Two-mode Dicke model of 2 + 4 qubits with a diamagnetic term

Qubits with Pauli matrices X, Y, Z form groups of N = 2 and 4, and Σₛ sums over group s. They couple to two untruncated modes through q = a + a†, q′ = b + b† and yₛ = ΣₛXᵢ/√Nₛ. In units of a's quantum,
H = a†a + b†b + 0.5Σ₁Zᵢ + Σ₂Zᵢ + 0.25q² + 0.2qy₁ + 0.4qy₂ + 0.3q′y₂.
Enclose the ground energy E over all spin sectors, and ⟨q²⟩.

Bounds and percentage ranges are rounded outwards (lower ends down, upper ends up), and product states' energies are rounded up. Gaps and percentage errors come from the printed numbers.

With |A|² = A†A, a†a = |a − a†|²/4 + q²/4 − 1/2, so the commuting coordinates x = (q, q′, y₁, y₂) have the potential xᵀKx/4, with K = [2, 0, 0.4, 0.8; 0, 1, 0, 0.6; 0.4, 0, 0, 0; 0.8, 0.6, 0, 0]. The qubits' splittings are Δ = 1, 2. If each group were an oscillator (Holstein–Primakoff), the squared frequencies would be the eigenvalues of diag(1, 1, 1, 2)(K + diag(0, 0, 1, 2)), so z⁴ − 8z³ + 18.84z² − 16.48z + 4.7552 = 0 and z ≈ 0.636, 0.891, 1.79, 4.68. The unrounded roots estimate E as (Σ√z − 5)/2 − 5 ≈ −4.87813. A product state with ⟨X⟩ = 0, 0, and each mode in its best Gaussian state, gives E ≤ −4.79289. Ritz's method on 7440 permutation-symmetric states about it gives E ≤ −4.87602, a gain of C ≈ 0.0831.

From below, subtract |A|²/4 for one operator A on each mode and each qubit, as if the ground state were a Gaussian in x.
For a: A = (a − a†) + 1.36q − 0.043q′ + 0.173y₁ + 0.246y₂. Its commutator leaves (1.36 − 1)/2 = 0.18.
For b: A = (b − b†) − 0.043q + 0.954q′ + 0.007y₁ + 0.211y₂. Its commutator leaves (0.954 − 1)/2 = −0.023.
For a qubit of group 1: A = −icY + 1.012(X − y₁/√2) + (0.172q + 0.007q′ + 0.995y₁ − 0.015y₂)/√2. Its own X has the weight 1.012 + (0.995 − 1.012)/2 = 1.0035, so c = 1/1.0035 ≈ 0.996512 makes the commutator supply 0.5Z. In the sum over the group, Σ(X − y/√N)² = N − y² and its cross terms cancel, so the group costs 2(c² + 1.012²)/4 ≤ 1.0086.
For a qubit of group 2: A = −icY + 1.434(X − y₂/√4) + (0.341q + 0.293q′ − 0.021y₁ + 1.395y₂)/√4. Its own X has the weight 1.434 + (1.395 − 1.434)/4 = 1.42425, so c = 2/1.42425 ≈ 1.404248, and the cost is 4(c² + 1.434²)/4 ≤ 4.02827.
Let W's rows be the linear forms in x that end each A. What is left of K is
K + diag(0, 0, 1.012², 1.434²) − WᵀW = [0.002686, −0.001615, 0.001042, 0.001398; −0.001615, 0.002137, −0.000051, 0.000654; 0.001042, −0.000051, 0.0037, 0.000185; 0.001398, 0.000654, 0.000185, 0.005069].
That is positive semidefinite, with the nonzero pivots 0.0027, 0.0012, 0.0030, 0.0020, so E ≥ 0.18 − 0.023 − 1.0086 − 4.02827 = −4.87987.

With more digits, and with parts of W left out:
restriction | lower bound | gap/C | time
no x in the modes' A (adiabatic) | −6.001 | 14 | 10 ms
W diagonal | −5.745 | 10 | 10 ms
no q or q′ in the qubits' A | −4.998 | 1.5 | 10 ms
no y in the modes' A | −4.935 | 0.71 | 10 ms
no restriction | −4.87677 | 0.0090 | 10 ms
The oscillator estimate is too low by 1.6% to 2.6% of C.

Re-optimized squares give H + 0.05q² ≥ −4.83827 and H − 0.05q² ≥ −4.91788. Subtracting E ≤ −4.87602 and dividing shows 0.755 ≤ ⟨q²⟩ ≤ 0.8372 in the ground state, where a's vacuum has 1.

With one thing changed, and C taken afresh in each row:
change | product state's ⟨X⟩ | its energy | oscillator estimate | E | gap/C
mode–qubit couplings × 0.25 | 0, 0 | −4.7928932 | −4.7976040 | [−4.7976011, −4.7975990] | 4.5e-4
× 0.5 | 0, 0 | −4.792893 | −4.812147 | [−4.812090, −4.812059] | 0.0016
× 0.75 | 0, 0 | −4.79289 | −4.83793 | [−4.83760, −4.83741] | 0.0043
× 1.5 | 0, 0 | −4.792 | −5.052 | [−5.028, −5.017] | 0.049
× 2 | 0.673, 0.767 | −5.238 | unstable | [−5.591, −5.433] | 0.81
each N × 4 | 0, 0 | −19.79289 | −19.87813 | [−19.87778, −19.87756] | 0.0026
each N × 20 | 0, 0 | −99.792893 | −99.878129 | [−99.878060, −99.878014] | 5.4e-4